3-state Potts model on the flattened diamond lattice, with J₁, J₂, J₃, J₄ and J₅

The infinite flattened diamond lattice has sites (0,0,0), (1,1,1), repeated with periods (0,0,4), (2,0,2) and (0,2,2), with metric R² = 7x² + 7y² + z². Each site has one of 3 colours s, and H = Σ J δ(sᵢ, sⱼ), counting each pair once, with couplings labelled by symmetry class.

class | R² | example | pairs per site
1 | 15 | (0,0,0) to (1,1,1) | 2
2 | 16 | (0,0,0) to (0,0,4) | 1
3 | 23 | (0,0,0) to (−1,1,3) | 2
4 | 32 | (0,0,0) to (2,0,2) | 4
5 | 39 | (0,0,0) to (1,1,5) | 2

Bound the ground-state energy per site, E₀, for (J₁, J₂, J₃, J₄, J₅) = (−3, −1, 2, 1, 1), (12, 3, 9, −2, −4) and (4, −1, 1, 2, 1).

With spatial averages P = ⟨δ(sᵢ, sⱼ)⟩, the energy per site is E = 2J₁P₁ + J₂P₂ + 2J₃P₃ + 4J₄P₄ + 2J₅P₅. An inequality that holds in every state of a small cluster can be averaged over all the cluster's symmetry images. That makes it a linear constraint on these moments in any configuration, periodic or not. Below, a, b, c, … are the values on a cluster's sites, in order, and brackets give the classes of their pairs. Each step adds a constraint that the last optimum violates, and minimizes E again. The steps were picked from a wider search, with the final certificate known.

For (−3, −1, 2, 1, 1), E = −6P₁ − P₂ + 4P₃ + 4P₄ + 2P₅. Term by term, E ≥ −7 at the moments (P₁, P₂, P₃, P₄, P₅) = (1, 1, 0, 0, 0).
On the triangle a (0,0,0), b (1,1,1), c (2,0,2) [ab, bc in class 1; ac in 4], weights 1, −1, 1 give ⟨Σ N²⟩ = 3 − 4P₁ + 2P₄ ≥ 1, or L₁ = 1 − 2P₁ + P₄ ≥ 0. Here N is the total weight of the sites of one colour, and 3 integers with a given sum have the least Σ N² when as equal as possible. It was −1 at the last optimum; now linear programming gives E ≥ −4 at (1/2, 1, 0, 0, 0).
On the triangle a (0,0,−4), b (0,0,0), c (1,1,1) [bc in 1; ab in 2; ac in 5], weights 1, −1, 1 give ⟨Σ N²⟩ = 3 − 2P₁ − 2P₂ + 2P₅ ≥ 1, or L₂ = 1 − P₁ − P₂ + P₅ ≥ 0. It was −1/2; now E ≥ −7/2 at (1/2, 1/2, 0, 0, 0).
On the tetrahedron a (−1,1,−1), b (0,0,0), c (1,1,1), d (0,0,4) [ab, bc in 1; bd in 2; cd in 3; ac in 4; ad in 5], weights 1, −1, 1, 1 give ⟨Σ N²⟩ = 4 − 4P₁ − 2P₂ + 2P₃ + 2P₄ + 2P₅ ≥ 1+1, or L₃ = 1 − 2P₁ − P₂ + P₃ + P₄ + P₅ ≥ 0. It was −1/2; now E ≥ −3 at (1/2, 0, 0, 0, 0).
On the tetrahedron a (0,0,−4), b (2,0,−2), c (0,0,0), d (1,1,1) [cd in 1; ac in 2; bd in 3; ab, bc in 4; ad in 5], unit weights give ⟨Σ N²⟩ = 4 + 2P₁ + 2P₂ + 2P₃ + 4P₄ + 2P₅ ≥ 4+1+1, or L₄ = −1 + P₁ + P₂ + P₃ + 2P₄ + P₅ ≥ 0. It was −1/2; now E ≥ −14/5 at (3/5, 0, 0, 1/5, 0).
The certificate is E + 14/5 = (9/5)L₁ + (7/5)L₃ + (2/5)L₄ + (11/5)P₃ + (1/5)P₅, in which no term is negative. From above, a search of periodic cells suggests colour 1 where z ≡ 0, 1, 2, 8, 9 mod 15; colour 2 for 5, 6, 7, 13, 14; otherwise colour 3 (30-site cell). Per cell 36 of 60, 0 of 30, 0 of 60, 24 of 120 and 0 of 60 pairs are alike, which matches the optimum, so E₀ = −14/5.
Relative to the ordering energy (a uniformly random configuration’s energy minus this one’s), 1 + 14/5 = 19/5, the gap went 111%, 32%, 18%, 5.3%, 0, and dropping one constraint reopens it to 32% (L₁), 18% (L₃) or 5.3% (L₄). For general couplings the multipliers are (5J₂ − 6J₁ − 4J₄)/5 on L₁, (2J₁ − 5J₂ + 8J₄)/5 on L₃, (2J₁ + 8J₄)/5 on L₄, (5J₂ + 10J₃ − 4J₁ − 16J₄)/5 on P₃ and (5J₂ + 10J₅ − 4J₁ − 16J₄)/5 on P₅. Varying J₂ alone, the proof holds for −6/5 ≤ J₂ ≤ 2/5.

For (12, 3, 9, −2, −4), E = 24P₁ + 3P₂ + 18P₃ − 8P₄ − 8P₅. With L₁ to L₄, E ≥ −16 at (0, 0, 0, 1, 1).
On (1,1,−3), (0,0,0), (2,0,2) [ab in 3; bc in 4; ac in 5], weights 1, 1, −1 give ⟨Σ N²⟩ = 3 + 2P₃ − 2P₄ − 2P₅ ≥ 1, or L₅ = 1 + P₃ − P₄ − P₅ ≥ 0. It was −1; now E ≥ −8 at (0, 0, 0, 1, 0).
On (0,0,0), (2,0,2), (0,0,4) [ac in 2; ab, bc in 4], weights 1, −1, 1 give ⟨Σ N²⟩ = 3 + 2P₂ − 4P₄ ≥ 1, or L₆ = 1 + P₂ − 2P₄ ≥ 0. It was −1, but (0, 0, 0, 1/2, 1/2) still reaches −8.
On the tetrahedron a (0,0,0), b (1,1,1), c (−1,1,3), d (0,0,4) [ab, cd in 1; ad in 2; ac, bd in 3; bc in 4], unit weights give ⟨Σ N²⟩ = 4 + 4P₁ + 2P₂ + 4P₃ + 2P₄ ≥ 4+1+1, or L₇ = −1 + 2P₁ + P₂ + 2P₃ + P₄ ≥ 0. It was −1/2; now E ≥ −7 at (0, 1/3, 0, 2/3, 1/3).
The certificate is E + 7 = 8L₅ + L₆ + 2L₇ + 20P₁ + 6P₃. Take colour 1 where z ≡ 0, 2, 4 mod 9; colour 2 for 3, 5, 7; otherwise colour 3 (18-site cell). Per cell 0 of 36, 6 of 18, 0 of 36, 48 of 72 and 12 of 36 pairs are alike, which matches the optimum, so E₀ = −7.
Relative to the ordering energy, 29/3 + 7 = 50/3, the gap went 54%, 6.0%, 6.0%, 0, and dropping one constraint reopens it to 36% (L₅), 6.0% (L₆) or 6.0% (L₇). As P₂ = 1/3 + (1/3)L₆ + (2/3)L₇ − (4/3)P₁ − (4/3)P₃, any configuration within ε of E₀ has 1/3 − (2/9)ε ≤ P₂ ≤ 1/3 + (1/3)ε.

For (4, −1, 1, 2, 1), E = 8P₁ − P₂ + 2P₃ + 8P₄ + 2P₅. With L₁ to L₇, E ≥ −1 at (0, 1, 0, 0, 0).
On the tetrahedron a (1,−1,−1), b (0,0,0), c (1,1,1), d (2,0,2) [ab, bc, cd in 1; ad in 3; ac, bd in 4], unit weights give ⟨Σ N²⟩ = 4 + 6P₁ + 2P₃ + 4P₄ ≥ 4+1+1, or L₈ = −1 + 3P₁ + P₃ + 2P₄ ≥ 0. It was −1; now E ≥ 1 at (0, 1, 1, 0, 0).
On (0,0,0), (1,1,1), (0,0,4) [ab in 1; ac in 2; bc in 3], weights 1, 1, −1 give ⟨Σ N²⟩ = 3 + 2P₁ − 2P₂ − 2P₃ ≥ 1, or L₉ = 1 + P₁ − P₂ − P₃ ≥ 0. It was −1; now E ≥ 8/5 at (1/5, 4/5, 2/5, 0, 0).
The certificate is E − 8/5 = (2/5)L₂ + (13/5)L₈ + (3/5)L₉ + (14/5)P₄ + (8/5)P₅. Take colour 1 where z ≡ 0, 1, 4, 8, 12 mod 15; colour 2 for 2, 5, 6, 9, 13; otherwise colour 3 (30-site cell). Per cell 12 of 60, 24 of 30, 24 of 60, 0 of 120 and 0 of 60 pairs are alike, which matches the optimum, so E₀ = 8/5.
Relative to the ordering energy, 19/3 − 8/5 = 71/15, the gap went 55%, 13%, 0, and dropping one constraint reopens it to 0.94% (L₂), 55% (L₈) or 13% (L₉). For general couplings the multipliers are (6J₃ − 2J₁ − 4J₂)/5 on L₂, (2J₁ − J₂ + 4J₃)/5 on L₈, (2J₁ − J₂ − 6J₃)/5 on L₉, (2J₂ + 20J₄ − 4J₁ − 8J₃)/5 on P₄ and (2J₁ + 4J₂ − 6J₃ + 10J₅)/5 on P₅. Varying J₄ alone, the proof holds for J₄ ≥ 13/10. Below 13/10 the structure is beaten by colour 1 where z ≡ 1 mod 4; colour 2 for 3; otherwise colour 3 (4-site cell), with moments (0, 1, 0, 1/2, 0).

The searches whose results were kept took 2 s.